Bounding H² instead of H: six Pauli strings on two qubits

Each site has a spin ½ with Pauli matrices X, Y, Z, and a string is a product of these. Enclose the lowest eigenvalue E₀ of
  (a) H = X₁ + 4X₂ − 3X₁X₂ + Z₁X₂ − 3Y₁Z₂ − X₁Y₂
  (b) H = X₁ + X₂ + X₁X₂ − Z₁X₂ + Y₁Z₂ − X₁Y₂
  (c) H = −2X₁ + 4X₂ + X₁X₂ − Z₁X₂ + 3Y₁Z₂ + 4X₁Y₂

Bounds are rounded outwards (lower ones down, upper ones up). Percentages come from the rounded numbers as printed.

(a) A sum Σ aP of mutually anticommuting strings squares to Σ a², so it is at least −√(Σ a²). Splitting the terms into such groups,
  X₁ + Z₁X₂ ≥ −√(1 + 1) = −√2
  4X₂ − 3Y₁Z₂ ≥ −√(16 + 9) = −5
  −3X₁X₂ − X₁Y₂ ≥ −√(9 + 1) = −√10
and E₀ ≥ −5 − √2 − √10 ≥ −9.5765.

In H², only commuting pairs leave cross terms:
  2(X₁)(4X₂) = 8X₁X₂
  2(X₁)(−3X₁X₂) = −6X₂
  2(X₁)(−X₁Y₂) = −2Y₂
  2(4X₂)(−3X₁X₂) = −24X₁
  2(4X₂)(Z₁X₂) = 8Z₁
  2(−3X₁X₂)(−3Y₁Z₂) = 18Z₁Y₂
  2(Z₁X₂)(−3Y₁Z₂) = 6X₁Y₂
  2(Z₁X₂)(−X₁Y₂) = 2Y₁Z₂
  2(−3Y₁Z₂)(−X₁Y₂) = −6Z₁X₂
So H² = 37 + 8X₁X₂ − 6X₂ − 2Y₂ − 24X₁ + 8Z₁ + 18Z₁Y₂ + 6X₁Y₂ + 2Y₁Z₂ − 6Z₁X₂.

Grouping again,
  −24X₁ − 6Z₁X₂ + 18Z₁Y₂ ≤ √(576 + 36 + 324) = 6√26
  8Z₁ + 8X₁X₂ + 6X₁Y₂ ≤ √(64 + 64 + 36) = 2√41
  −6X₂ + 2Y₁Z₂ − 2Y₂ ≤ √(36 + 4 + 4) = 2√11
Thus H² ≤ 37 + 2√11 + 6√26 + 2√41 and E₀ ≥ −9.3292.

For an upper bound, take the state (unnormalized, with Z = 1 on ↑):
  7|↑↑⟩ + (−7 + 2i)|↑↓⟩ + (−4 + 3i)|↓↑⟩ + (5 + 2i)|↓↓⟩ on sites 1 and 2, with ⟨X₁⟩ = −59/78, ⟨X₂⟩ = −21/26, ⟨X₁X₂⟩ = 23/26, ⟨X₁Y₂⟩ = 9/26, ⟨Y₁Z₂⟩ = 15/26, ⟨Z₁X₂⟩ = −35/78
This gives ⟨H⟩ = −59/78 + 4·(−21/26) − 3·(23/26) − 35/78 − 3·(15/26) − 9/26 = −55/6 ≤ −9.1666.

Hence −9.3292 ≤ E₀ ≤ −9.1666, a gap of 1.8% of the trial energy's depth below the spectrum's mean (at 0). Numerically (uncertified) E₀ ≈ −9.1867, so the lower bound has 88% of the slack.

(b) Grouping the terms,
  X₁ − Z₁X₂ ≥ −√(1 + 1) = −√2
  X₂ + Y₁Z₂ ≥ −√(1 + 1) = −√2
  X₁X₂ − X₁Y₂ ≥ −√(1 + 1) = −√2
and E₀ ≥ −3√2 ≥ −4.2427.

The cross terms are
  2(X₁)(X₂) = 2X₁X₂
  2(X₁)(X₁X₂) = 2X₂
  2(X₁)(−X₁Y₂) = −2Y₂
  2(X₂)(X₁X₂) = 2X₁
  2(X₂)(−Z₁X₂) = −2Z₁
  2(X₁X₂)(Y₁Z₂) = 2Z₁Y₂
  2(−Z₁X₂)(Y₁Z₂) = 2X₁Y₂
  2(−Z₁X₂)(−X₁Y₂) = −2Y₁Z₂
  2(Y₁Z₂)(−X₁Y₂) = 2Z₁X₂
So H² = 6 + 2X₁X₂ + 2X₂ − 2Y₂ + 2X₁ − 2Z₁ + 2Z₁Y₂ + 2X₁Y₂ − 2Y₁Z₂ + 2Z₁X₂. Shifting H cancels X₁X₂, X₂ and X₁: (H − 1)² = 7 − 2Y₂ − 2Z₁ + 2Z₁Y₂ + 4X₁Y₂ − 4Y₁Z₂ + 4Z₁X₂.

Grouping again,
  −2Z₁ − 4Y₁Z₂ ≤ √(4 + 16) = 2√5
  4Z₁X₂ − 2Y₂ ≤ √(16 + 4) = 2√5
  4X₁Y₂ + 2Z₁Y₂ ≤ √(16 + 4) = 2√5
Thus (H − 1)² ≤ 7 + 6√5 and E₀ ≥ −3.5185.

For an upper bound, take the state:
  (1 − 4i)|↑↑⟩ + (1 − 4i)|↑↓⟩ − 6|↓↑⟩ + (5 + 3i)|↓↓⟩ on sites 1 and 2, with ⟨X₁⟩ = ⟨X₂⟩ = ⟨X₁X₂⟩ = −1/4, ⟨X₁Y₂⟩ = ⟨Z₁X₂⟩ = 47/52, ⟨Y₁Z₂⟩ = −47/52
This gives ⟨H⟩ = −1/4 − 1/4 − 1/4 − 47/52 − 47/52 − 47/52 = −45/13 ≤ −3.4615.

Hence −3.5185 ≤ E₀ ≤ −3.4615, a gap of 1.6% of the trial energy's depth below the spectrum's mean (at 0). Numerically E₀ ≈ −3.4641, so the lower bound has 95% of the slack.

(c) Grouping the terms,
  −2X₁ + 3Y₁Z₂ ≥ −√(4 + 9) = −√13
  4X₂ + 4X₁Y₂ ≥ −√(16 + 16) = −4√2
  X₁X₂ − Z₁X₂ ≥ −√(1 + 1) = −√2
and E₀ ≥ −5√2 − √13 ≥ −10.6767.

The cross terms are
  2(−2X₁)(4X₂) = −16X₁X₂
  2(−2X₁)(X₁X₂) = −4X₂
  2(−2X₁)(4X₁Y₂) = −16Y₂
  2(4X₂)(X₁X₂) = 8X₁
  2(4X₂)(−Z₁X₂) = −8Z₁
  2(X₁X₂)(3Y₁Z₂) = 6Z₁Y₂
  2(−Z₁X₂)(3Y₁Z₂) = 6X₁Y₂
  2(−Z₁X₂)(4X₁Y₂) = 8Y₁Z₂
  2(3Y₁Z₂)(4X₁Y₂) = −24Z₁X₂
So H² = 47 − 16X₁X₂ − 4X₂ − 16Y₂ + 8X₁ − 8Z₁ + 6Z₁Y₂ + 6X₁Y₂ + 8Y₁Z₂ − 24Z₁X₂. Shifting H cancels Z₁X₂: (H − 12)² = 191 − 40X₁X₂ − 100X₂ − 16Y₂ + 56X₁ − 8Z₁ + 6Z₁Y₂ − 90X₁Y₂ − 64Y₁Z₂.

Grouping again,
  56X₁ − 8Z₁ − 64Y₁Z₂ ≤ √(3136 + 64 + 4096) = 8√114
  −100X₂ − 90X₁Y₂ + 6Z₁Y₂ ≤ √(10000 + 8100 + 36) = 2√4534
  −40X₁X₂ − 16Y₂ ≤ √(1600 + 256) = 8√29
Thus (H − 12)² ≤ 191 + 8√29 + 8√114 + 2√4534 and E₀ ≥ −9.3113.

For an upper bound, take the state:
  5|↑↑⟩ + (−5 − i)|↑↓⟩ + (4 − 2i)|↓↑⟩ + (−4 − 3i)|↓↓⟩ on sites 1 and 2, with ⟨X₁⟩ = 43/48, ⟨X₂⟩ = −35/48, ⟨X₁X₂⟩ = −19/24, ⟨X₁Y₂⟩ = −29/48, ⟨Y₁Z₂⟩ = −7/16, ⟨Z₁X₂⟩ = −5/16
This gives ⟨H⟩ = −2·(43/48) + 4·(−35/48) − 19/24 + 5/16 + 3·(−7/16) + 4·(−29/48) = −107/12 ≤ −8.9166.

Hence −9.3113 ≤ E₀ ≤ −8.9166, a gap of 4.4% of the trial energy's depth below the spectrum's mean (at 0). Numerically E₀ ≈ −8.9383, so the lower bound has 95% of the slack.